Exactly solvable pieces for the SU(3) Heisenberg model on a 3/8-depleted body-centred cubic lattice, J = (1, 3/4, 1/2)

SU(3) spins, each with three colours, sit on an infinite body-centred cubic lattice with 3/8 of its sites removed. Its 3D cell has five sites (A1, A2, B1, B2, C), and B2(0,−1,0) is B2 shifted by (0,−1,0) cells. Each cell's twelve bonds form three symmetry classes:
class 1, J₁ = 1: A1–B2, A1–B2(0,−1,0), A2–B1, A2–B1(−1,0,0) (making chains)
class 2, J₂ = 3/4: A1–B1, A1–B1(−1,0,0), A2–B2, A2–B2(0,−1,0) (making chains)
class 3, J₃ = 1/2: A1–C, A1–C(−1,0,0), A2–C(0,0,1), A2–C(0,1,1) (making sheets)
H = Σ J Pᵢⱼ counts each bond once, and Pᵢⱼ swaps two sites' colours. Bound the ground-state energy per site, e.

Decimal bounds are rounded outwards (lower ones down, upper ones up). Gaps and percentages come from the printed numbers.

Let pₖ be the mean of ⟨P⟩ over class k. The classes have 4/5, 4/5 and 4/5 bonds per site, so e = (4/5)p₁ + (3/5)p₂ + (2/5)p₃. An operator inequality on a small piece, averaged over its symmetry copies, constrains p₁, p₂ and p₃ in any state. Minimizing e under such constraints gives a lower bound. A piece's sites are numbered as listed. The sum C of all swaps within a set equals Σ (column − row) over the boxes of its Young diagram, which has at most three rows, and subsets' diagrams combine by the Littlewood–Richardson rule. Diagrams are given by row lengths, in the order of the C terms.

Single bonds allow −1 ≤ p₁, p₂, p₃ ≤ 1, so e ≥ −9/5, with the optimum p = (−1, −1, −1).

Stars.
(a) On the four-arm star {A1, B1, B2, B1(−1,0,0), B2(0,−1,0)}, P₁₂+P₁₃+P₁₄+P₁₅ = C(1…5) − C(2…5) has minimum −2, at [2,2,1] [2,2] (C = −2, 0) and [3,1,1] [3,1] (C = 0, 2), and next −1, at [4,1] [4] (C = 5, 6). Its bonds 1–3, 1–5 (class 1) and 1–2, 1–4 (class 2) give 2p₁ + 2p₂ ≥ −2, which the last optimum's −4 violates.
(b) The four-arm star {A1, B2, C, B2(0,−1,0), C(−1,0,0)} has the levels of (a). Its bonds 1–2, 1–4 (class 1) and 1–3, 1–5 (class 3) give 2p₁ + 2p₃ ≥ −2, which the last optimum's −4 violates.
(c) On the six-arm star {A1, B1, B2, C, B1(−1,0,0), B2(0,−1,0), C(−1,0,0)}, P₁₂+P₁₃+P₁₄+P₁₅+P₁₆+P₁₇ = C(1…7) − C(2…7) has minimum −2, at [3,3,1] [3,3] (C = 1, 3), [4,2,1] [4,2] (C = 3, 5) and [5,1,1] [5,1] (C = 7, 9), and next −1. Its bonds 1–3, 1–6 (class 1), 1–2, 1–5 (class 2) and 1–4, 1–7 (class 3) give 2p₁ + 2p₂ + 2p₃ ≥ −2, which the last optimum's −6 violates.
By (a), (b) and (c), e = (1/5)(2p₁ + 2p₂) + (1/10)(2p₁ + 2p₃) + (1/10)(2p₁ + 2p₂ + 2p₃) ≥ −2/5 − 1/5 − 1/5 = −4/5, now at p = (−1, 0, 0).

Complete multipartite pieces.
(d) On the square {A1, A2, B1, B2} (opposite corners first), P₁₃+P₁₄+P₂₃+P₂₄ = C(1…4) − C(3,4) − C(1,2) has minimum −2, at [2,1,1] [2] [1,1] (C = −2, 1, −1) and [2,2] [2] [2] (C = 0, 1, 1), up to swapping like groups of sites, and next 0, for example at [2,1,1] [1,1] [1,1] (C = −2, −1, −1). Its bonds 1–4, 2–3 (class 1) and 1–3, 2–4 (class 2) give 2p₁ + 2p₂ ≥ −2, which the last optimum's −2 just meets.
They gain nothing, as p = (−1, 0, 0) still satisfies both inequalities kept for these pieces. The other is 2p₂ + 2p₃ ≥ −2, from equal weights on the square {A1, A1(1,0,0), B1, C} (opposite corners first).

Trial states give upper bounds.
A group of n sites, antisymmetrized in n colours, has P = −1 inside. Between groups of n and m sites with s colours in common, ⟨P⟩ = s/(nm).
Colour {A1, B2, C(−1,0,0)} with 1,2,3, {A2, B1, B1(−1,0,0)} with 1,2,3, {C, A1(1,0,0), B2(1,0,0)} with 1,2,3, {A1(0,0,1), B2(0,0,1), C(−1,0,1)} with 1,2,3 and {A2(0,0,1), A2(−1,0,1), B1(−1,0,1)} with 1,2,3, and repeat by (2,1,0), (1,−1,0) and (0,1,1). Then p₁ = (7 × (−1) + 5 × 1/3)/12 = −4/9, p₂ = 1/3 and p₃ = (3 × (−1) + 9 × 1/3)/12 = 0, so e ≤ −7/45 < −0.1555.
Random colours have e = 3/5, and the trial state gains 34/45 on that.

Each row keeps the pieces above it, except in the last column. Gaps run from the exact fractions above to the −7/45 of the trial state, relative to that gain.
pieces added | inequalities kept for these pieces (the strongest for each left side) | e ≥ | gap | e ≥ from these and single bonds
single bonds | 6 | −1.8000 | 218% | −1.8000
stars | 16 | −0.8000 | 85% | −0.8000
complete multipartite pieces | 2 | −0.8000 | 85% | −1.2000
The last column also rests on:
  for complete multipartite pieces, e = (1/5)p₁ + (2/5)p₃ + (3/10)(2p₁ + 2p₂) ≥ −1/5 − 2/5 − 3/5 = −6/5
Of the inequalities kept in all rows together, 13 aren't printed above, as no bound in the table needs them.

So −0.8000 ≤ e ≤ −0.1555. The trial state leaves slack 16/9 in (a), 10/9 in (b) and 16/9 in (c). Multiplied by 1/5, 1/10 and 1/10, that is 55%, 17% and 28% of the gap of 29/45.

Varying J₃ alone also uses:
  4p₃ ≥ −2, from equal weights on the four-arm star {C, A1, A1(1,0,0), A2(0,0,−1), A2(0,−1,−1)}
The bound is then a broken line:
J₃ | optimal p | e ≥
0 to 1 | (−1, 0, 0) | −4/5
1 to 2 | (−1/2, 0, −1/2) | −2/5 − (2/5)J₃